Lowest level of an undecomino with repulsive, hard and free walls

· A B ·
· C D E
F G H I
J K · ·

In the union of these 11 unit squares, a particle has the energy ∫|∇ψ|² + ∮αψ², so that ∂ψ/∂n + αψ = 0 on the boundary. Here α = 0 (free, or Neumann) along the left of FJ, the top of F and the top of E; α = ∞ (hard, ψ = 0) along the bottom of JK, the right of K and the right of B; and α = 0.5 on every other wall. Bound the lowest eigenvalue λ, in the continuum. How does λ respond to a change of one wall?

Bounds are rounded outwards (lower ones down, upper ones up). Gaps come from the printed bounds.

Along a straight run of squares, the energy per unit probability is at least the lowest level of an interval with the same length and end coefficients.

direction | runs | length | α at the ends | level ≥
along x | AB | 2 | 0.5, ∞ | 1.028
along x | CDE | 3 | 0.5, 0.5 | 0.264
along x | FGHI | 4 | 0, 0.5 | 0.072
along x | JK | 2 | 0, ∞ | 0.616
along y | ACGK | 4 | 0.5, ∞ | 0.327
along y | BDH | 3 | 0.5, 0.5 | 0.264
along y | EI | 2 | 0, 0.5 | 0.185
along y | FJ | 2 | 0, ∞ | 0.616

No square's two runs are cheaper than I's, so slicing gives λ ≥ 0.257.

From above, try a piecewise bilinear ψ with these corner values:

 ·  7  7  0  ·
 · 10 11  0  6
17 13 12  9  6
12 10  0  8  6
 0  0  0  ·  ·

Summed over A to K, ∫|∇ψ|² = (76 + 526 + 28 + 508 + 216 + 154 + 600 + 412 + 40 + 736 + 400)/6 = 616 and ∫ψ² = (2794 + 988 + 4774 + 2542 + 1080 + 6160 + 3036 + 2068 + 1912 + 1456 + 400)/36 = 4535/6. The integral of ψ² is 414 where α = 0.5. So λ ≤ 4938/4535 ≤ 1.089.

Hersch's method gives each shared edge its own number p, and adds p∫ψ² over that edge to the energy on one side and −p∫ψ² on the other, which changes nothing in total. Each square then separates into intervals with these Robin coefficients at their ends (α at walls), and λ is at least the lowest square's level. The table gives each interval's two coefficients and its ground state, with rounded constants and coordinates measured within the square, and adds up the exact levels, each rounded down.

square | x ends: ground state | y ends: ground state | level ≥
A | (0.5, 0.2): cos(0.802x − 0.56) | (−0.31, 0.5): sin(0.181(1−y) + 0.35) | 0.643 + 0.032 = 0.675
B | (−0.2, ∞): sin(1.43(1−x)) | (−1.08, 0.5): cosh(1.17(1−y) + 0.46) | 2.050 − 1.363 = 0.687
C | (0.5, 0.03): cos(0.679x − 0.63) | (−0.06, 0.31): cos(0.462y + 0.13) | 0.460 + 0.213 = 0.673
D | (−0.03, −0.17): cosh(0.457x − 0.066) | (0.08, 1.08): cos(0.940y − 0.085) | −0.209 + 0.883 = 0.674
E | (0.17, 0.5): cos(0.783x − 0.21) | (0.07, 0): cos(0.262(1−y)) | 0.612 + 0.068 = 0.680
F | (0, 0.08): cos(0.279x) | (0.76, 0): cos(0.775(1−y)) | 0.077 + 0.601 = 0.678
G | (−0.08, −0.29): cosh(0.628x − 0.13) | (1.53, 0.06): cos(1.03y − 0.98) | −0.395 + 1.069 = 0.674
H | (0.29, 0.08): cos(0.591x − 0.46) | (0.5, −0.08): cos(0.577y − 0.71) | 0.349 + 0.332 = 0.681
I | (−0.08, 0.5): cos(0.577x + 0.14) | (0.5, −0.07): cos(0.587y − 0.71) | 0.332 + 0.344 = 0.676
J | (0, 0): 1 | (∞, −0.76): sin(0.828y) | 0.686
K | (0, ∞): cos(πx/2) | (∞, −1.53): sinh(1.33y) | 2.467 − 1.769 = 0.698

Hence λ ≥ 0.673, set by C. Subdividing tightens this. Each row below uses the optimal p on its grid for the lower bound, and Rayleigh–Ritz with piecewise biquadratic functions for the upper one. Graded parts grow as 1:3:5:… from both ends.

parts per side | numbers p | functions | lower | upper | gap/upper | time
1 | 14 | 51 | 0.678 | 0.907 | 25% | 6 ms
2 equal | 72 | 191 | 0.718 | 0.873 | 18% | 20 ms
4 graded | 320 | 735 | 0.768 | 0.840 | 8.6% | 30 ms
8 graded | 1344 | 2879 | 0.795 | 0.827 | 3.9% | 0.1 s
16 graded | 5504 | 11391 | 0.808 | 0.822 | 1.7% | 0.6 s

With a single wall changed, the same two methods give these enclosures of λ, for seven of the ten walls.

wall | α | lower | upper
bottom of JK | ∞ → 0 | 0.5409 | 0.5490
top of F | 0 → ∞ | 0.952 | 0.982
top of E | 0 → ∞ | 0.9168 | 0.9266
left of FJ | 0 → ∞ | 0.901 | 0.925
right of B | ∞ → 0 | 0.5459 | 0.5510
right of K | ∞ → 0 | 0.6994 | 0.7077
bottom of HI | 0.5 → 0 | 0.683 | 0.706